Weighted clusters for a compass-type model on the hexagonal close-packed lattice, K = (1, 1)

Spins 1/2 with Pauli matrices σ = (X, Y, Z) sit on the infinite hexagonal close-packed lattice. Its 3D cell has two sites (A1, A2), and A1(1,0,0) is A1 shifted by (1,0,0) cells. Each cell's twelve bonds form two symmetry classes:
class 1, K₁ = 1: x-bonds A1–A1(1,0,0), A1–A1(0,1,0), A1–A1(1,1,0); y-bonds A2–A2(1,0,0), A2–A2(0,1,0), A2–A2(1,1,0) (in a layer, making sheets)
class 2, K₂ = 1: z-bonds A1–A2, A1–A2(−1,0,0), A1–A2(0,1,0), A1–A2(0,0,1), A1–A2(−1,0,1), A1–A2(0,1,1) (between layers, making a connected net)
H = Σ K σᵞᵢσᵞⱼ counts each bond once. Here γ is the bond's own axis. Bound the ground-state energy per site, e.

Bounds are rounded outwards (lower ones down, upper ones up). Gaps and percentages come from the printed numbers.

Let k₁, k₂ be the means of ⟨σᵞσᵞ⟩ over each class. Then e = 3k₁ + 3k₂. A symmetry that permutes the bonds' axes permutes X, Y and Z with them, by a rotation that includes time reversal if the permutation is odd. A site's half of its bonds splits by axis into anticommuting sums, with norms (3, 3) at A1. Their squares add, so e ≥ −√(3² + 3²) ≥ −4.2427.

Any state bounds e from above. These repeat a unit along the given cell vectors, perhaps with commuting or disjoint gates on top, so that interval arithmetic can evaluate them on the infinite lattice.
optimized unit | repeated by | e ≤
two unentangled spins | (1,0,0) (0,1,0) (0,0,1) | −3 + 10⁻⁶
two spins with 12 commuting gates exp(−iθSᶻSᶻ), one a bond, in local axes | (1,0,0) (0,1,0) (0,0,1) | −3.1064
one 16-site cluster | (2,3,0) (1,0,1) (1,−1,−1) | −3.0656
one 16-site cluster joined by four 4-site gates | (2,0,0) (1,2,−1) (0,2,1) | −3.0876

For Anderson's cluster bound, spread one cell's total couplings, 6 for k₁ and 6 for k₂, over the matching terms in a cluster, to make an operator W. Averaged over its symmetry copies, ⟨W⟩ = 2e in the ground state, so e ≥ λ/2 for its lowest eigenvalue λ. The weights can be tuned, and other terms added with weights that cancel over equivalent places, since neither changes that average. These are six of 50 clusters tried with tuned weights, each the best trade-off of bound and simplicity in its size range, except V, picked as a weaker contrast:
I, a triangle with two of its 22 neighbours: A1, A2, A2(0,1,0), A2(−1,0,0), A2(1,1,0)
II, a triangle with four of its 22 neighbours: A1, A2, A2(0,1,0), A2(−1,0,0), A2(1,1,0), A1(1,0,0), A1(1,1,0)
III, a triangle with six of its 22 neighbours: A1, A2, A2(0,1,0), A2(−1,0,0), A2(1,1,0), A1(1,0,0), A1(1,1,0), A1(0,1,0), A1(0,−1,0)
IV, a triangle with eight of its 22 neighbours: A1, A2, A2(0,1,0), A2(−1,0,0), A2(1,1,0), A1(1,0,0), A1(1,1,0), A1(0,1,0), A1(0,−1,0), A1(−1,0,0), A1(−1,−1,0)
V, a class-1 triangle with two of its 23 neighbours and six further sites: A1, A1(1,0,0), A1(0,−1,0), A2, A2(0,0,1), A1(0,0,1), A1(0,0,−1), A1(1,0,1), A1(1,0,−1), A1(0,−1,1), A1(0,−1,−1)
VI, a tetrahedron with nine of its 25 neighbours: A1, A2, A2(−1,0,0), A2(0,1,0), A2(1,1,0), A2(−1,1,0), A2(−1,−1,0), A1(1,0,0), A1(−1,0,0), A1(0,1,0), A1(0,−1,0), A1(1,1,0), A1(−1,−1,0)

The table has certified lower bounds on e, with the number of free weights in brackets. The gap is from a row's best bound to the best trial state's energy, relative to that energy's magnitude, 3.1064.
cluster | sites | bonds by class | equal weights | tuned weights | added pair terms | added four-site terms | gap | seconds
I | 5 | 5+3 | −3.4680 | −3.3776 (3) | −3.2966 (11) | −3.2966 (17) | 6.1% | <0.1
II | 7 | 8+7 | −3.2832 | −3.2599 (7) | −3.2018 (27) | −3.1983 (174) | 3.0% | 1
III | 9 | 12+9 | −3.2369 | −3.2039 (10) | −3.1663 (48) | not run | 1.9% | 2
IV | 11 | 17+11 | −3.2345 | −3.1709 (14) | −3.1326 (76) | not run | 0.84% | 40
V | 11 | 9+12 | −3.4806 | −3.4642 (2) | −3.3032 (11) | not run | 6.3% | 1
VI | 13 | 21+15 | −3.1957 | −3.1500 (6) | −3.1308 (34) | not run | 0.79% | 50
On VI, tuned weights close 51% of the gap from −3.1957 and added pair terms 22%. The 9 sites of III beat the 11 of V by 0.1369.

Number the sites of IV from 1 to 11. Each row's terms share its weight evenly.
for | terms | equal weight | mean in a ground state of that W | tuned weight
k₁ | 1–6, 1–7 | 12/17 | −0.084 | 1.1
k₁ | 1–8, 1–9 | 12/17 | −0.091 | 1.06
k₁ | 1–10, 1–11 | 12/17 | −0.078 | 0.96
k₁ | 2–3 | 6/17 | −0.070 | 0.69
k₁ | 2–4, 3–4 | 12/17 | −0.108 | 0.85
k₁ | 2–5, 3–5 | 12/17 | −0.125 | 0.66
k₁ | 6–7 | 6/17 | −0.166 | 0.15
k₁ | 6–9, 7–8 | 12/17 | −0.214 | 0.27
k₁ | 8–10, 9–11 | 12/17 | −0.309 | 0.19
k₁ | 10–11 | 6/17 | −0.322 | 0.07
k₂ | 1–2, 1–3 | 12/11 | −0.948 | 3.83
k₂ | 1–4 | 6/11 | −0.954 | 0.63
k₂ | 2–6, 3–7 | 12/11 | −0.940 | 0.75
k₂ | 2–9, 3–8 | 12/11 | −0.904 | 0.63
k₂ | 4–10, 4–11 | 12/11 | −0.885 | 0.16
k₂ | 5–6, 5–7 | 12/11 | −0.941 | 0
Equal weights let k₁ be −0.322 on 10–11 but −0.070 on the equivalent 2–3. Tuning gives these two terms the weights 0.070 and 0.69, and both means become −0.113 in a mixture of the tuned W's lowest states. With these rounded weights, interval Cholesky factorization proves W ≥ −6.3419, so e ≥ −3.1710. The table's −3.1709 comes from a separate certificate, with the weights tuned to seven decimals.

That optimum still tells apart operators that the lattice makes equivalent. Added terms equalize the set below, the best of up to four tried, using nine of the 62 further free weights.
added terms | mean beforehand | weight
Z₁Z₆, Z₁Z₇ | 0.939 | −1.377
Z₁Z₈, Z₁Z₉ | 0.939 | −1.46
Z₁Z₁₀, Z₁Z₁₁ | 0.935 | −1.569
Z₂Z₃ | 0.973 | 0.938
Z₂Z₄, Z₃Z₄ | 0.971 | 1.72
Z₂Z₅, Z₃Z₅ | 0.968 | 0.078
Z₆Z₇ | 0.945 | 0.182
Z₇Z₈, Z₆Z₉ | 0.944 | 0.694
Z₈Z₁₀, Z₉Z₁₁ | 0.940 | 0.434
Z₁₀Z₁₁ | 0.937 | 0.36
The 16 earlier weights are now 1.439, 1.454, 1.491, 0.194, 0.353, 0.019, 0.156, 0.384, 0.327, 0.183, 3.361, 1.574, 0.338, 0.333, 0.312, 0.082. With this rounding, W ≥ −6.2685, so e ≥ −3.1343, a gain of 0.0367. The table's −3.1326 comes from a separate certificate, with all 76 free weights tuned to seven decimals.

The best lower bound is the table's entry for VI with added pair terms, whose certificate isn't printed. So −3.1308 ≤ e ≤ −3.1064, which is 0.1064 to 0.1308 below the unentangled state's −3.
uncertified mean | optimum of cluster VI | best trial state | difference × coefficient in e
k₁ | −0.0896 | −0.0655 | 0.0723
k₂ | −0.9540 | −0.9700 | −0.0480
The last column adds up to 0.0243, which differs from cluster VI's gap of 0.0244 owing to rounding.

Retuning cluster IV, without added terms, at other values of K₂ gives these bounds, beside its uncertified means:
K₂ | e ≥ | k₁ | k₂
0.25 | −1.3052 | −0.29 | −0.56
0.5 | −1.8292 | −0.21 | −0.81
0.75 | −2.4762 | −0.15 | −0.90
1.25 | −3.8870 | −0.09 | −0.96
1.5 | −4.6141 | −0.08 | −0.97
2 | −6.0854 | −0.06 | −0.99
Used as a trial state at another K₂, the original ground state has energy e + (3k₂)(K₂ − 1), which can't be below that row's bound. Since e ≤ −3.1064, K₂ = 2 gives k₂ ≥ (−6.0854 + 3.1064)/3 ≥ −0.993 and K₂ = 0.5 gives k₂ ≤ (−1.8292 + 3.1064)/(−1.5) ≤ −0.851.